Rydberg blockade on a 21-site patch of the honeycomb lattice, at detuning Δ = 0.5

21 atoms sit on a triangular grid of spacing 1 (dots are empty):
 .   .   1   .   .
   2   3   .   .   .
 4   .   5   6   .
   7   8   .   9  10
11   .  12  13   .
  14  15   .  16   .
17   .  18  19   .
  20  21   .   .   .
A radius of 1.3 blockades 25 pairs. No such pair may be doubly excited. In units of half the Rabi frequency, H = −Σ σˣᵢ − Δk on the allowed configurations, where k counts excited atoms and Δ = 0.5. Bound the lowest energy E₀.

Bounds, including those on Hψ/ψ, ⟨k⟩ and the cliques' levels, are rounded outwards (lower ones down, upper ones up). Widths come from the printed bounds.

Keeping the blockade only inside the cliques {1,3}, {2,4}, {5,6}, {7,11}, {8}, {9,10}, {12,13}, {14,17}, {15,18}, {16,19}, {20,21} enlarges the space, which can only lower the energy. Each clique is then a superatom whose drive grows as √size, with lowest level −(0.5 + √(0.25 + 4×2))/2 > −1.687 and −(0.5 + √(0.25 + 4×1))/2 > −1.281, so E₀ ≥ −10×1.687 − 1.281 = −18.151.

Off-diagonal elements are ≤ 0, so E₀ ≥ min Hψ/ψ for any ψ > 0 (Barta). The N(k) configurations with k excitations leave at most F(k) atoms free to be excited. Take ψ = 0.87ᵏ. Then Hψ/ψ (last column) is lowest for an excited set that leaves the most free:
k | N | such a set | its free atoms | F | −k/0.87 − 0.5k − 0.87F ≥
0 | 1 | {} | {1…21} | 21 | −18.27
1 | 21 | {1} | {2,4…21} | 19 | −18.18
2 | 185 | {1,2} | {5…21} | 17 | −18.09
3 | 894 | {1,2,10} | {5,6,7,8,11…21} | 15 | −18
4 | 2603 | {1,2,6,10} | {7,8,11…21} | 13 | −17.91
5 | 4729 | {1,2,5,7,10} | {12…21} | 10 | −16.95
6 | 5383 | {10,13,15,17,19,21} | {1…8,11} | 9 | −17.73
7 | 3772 | {1,10,13,15,17,19,21} | {2,4…8,11} | 7 | −17.64
8 | 1566 | {1,2,10,13,15,17,19,21} | {5,6,7,8,11} | 5 | −17.55
9 | 362 | {6,8,10,11,13,15,17,19,21} | {1,2,3,4} | 4 | −18.33
10 | 44 | {1,6,8,10,11,13,15,17,19,21} | {2,4} | 2 | −18.24
11 | 3 | {1,2,6,8,10,11,13,15,17,19,21} | {} | 0 | −18.15
So this ψ gives E₀ ≥ −18.33. From above, ψ = 0.8ᵏ weights the rows by N×0.64ᵏ ≈ 1, 13.4, 75.8, 234, 437, 508, 370, 166, 44.1, 6.52, 0.507, 0.0221. The unrounded weights give ⟨k⟩ ≥ 4.822, so E₀ ≤ −(0.5 + 2/0.8)⟨k⟩ ≤ −14.46.

Now let ψ be any function of k. Barta gives E₀ ≥ −17.64 if every ratio r(k) = ψ(k+1)/ψ(k) has F(k)r(k) ≤ 17.64 − 0.5k − k/r(k−1). Rounding each down:
  r(0) = 17.64/21 → 0.84
  r(1) = (17.64 − 0.5 − 1/0.84)/19 → 0.839
  r(2) = (17.64 − 1 − 2/0.839)/17 → 0.838
  r(3) = (17.64 − 1.5 − 3/0.838)/15 → 0.837
  r(4) = (17.64 − 2 − 4/0.837)/13 → 0.835
  r(5) = (17.64 − 2.5 − 5/0.835)/10 → 0.915
  r(6) = (17.64 − 3 − 6/0.915)/9 → 0.898
  r(7) = (17.64 − 3.5 − 7/0.898)/7 → 0.906
  r(8) = (17.64 − 4 − 8/0.906)/5 → 0.961
  r(9) = (17.64 − 4.5 − 9/0.961)/4 → 0.943
  r(10) = (17.64 − 5 − 10/0.943)/2 → 1.017
and finally 17.64 − 5.5 − 11/1.017 ≈ 1.3 ≥ 0. This is a tridiagonal eigenproblem with squared off-diagonals (k+1)F(k) = 21, 38, 51, 60, 65, 60, 63, 56, 45, 40, 22. Rayleigh's upper bound replaces F(k) by its mean (k+1)N(k+1)/N(k), giving 21, 2²×185/21 ≈ 35.2, 3²×894/185 ≈ 43.5, 4²×2603/894 ≈ 46.6, 5²×4729/2603 ≈ 45.4, 6²×5383/4729 ≈ 41.0, 7²×3772/5383 ≈ 34.3, 8²×1566/3772 ≈ 26.6, 9²×362/1566 ≈ 18.7, 10²×44/362 ≈ 12.2, 11²×3/44 ≈ 8.25.

Barta's and Rayleigh's bounds, each optimized separately, with parameters counted after symmetry and widths relative to the 9.6372 that driving provably gains below −5.5:
  ψ(k), from the two tridiagonal eigenvalues (11 parameters): [−17.6308, −14.5013], 32%
  a factor per excited atom (21 parameters, 0.2 s): [−17.7458, −15.0901], 28%
  × a function of k (31 parameters, 0.6 s): [−16.9830, −15.0953], 20%
  × a factor per free atom (50 parameters, 5 s): [−15.5468, −15.1309], 4.3%
  × pair factors at distance 2 in the blockade graph (80 parameters, 28 s): [−15.4234, −15.1319], 3.0%
  eigenvector (all 19,563 configurations): [−15.1373, −15.1372]

Eigenvectors also give E₀ ≥ −13.7459 at Δ = 0.25 and −16.7451 at 0.75. By concavity in Δ, the ground state's ⟨k⟩ lies between 4(15.1372 − 13.7459) = 5.5652 and 4(16.7451 − 15.1372) = 6.4316.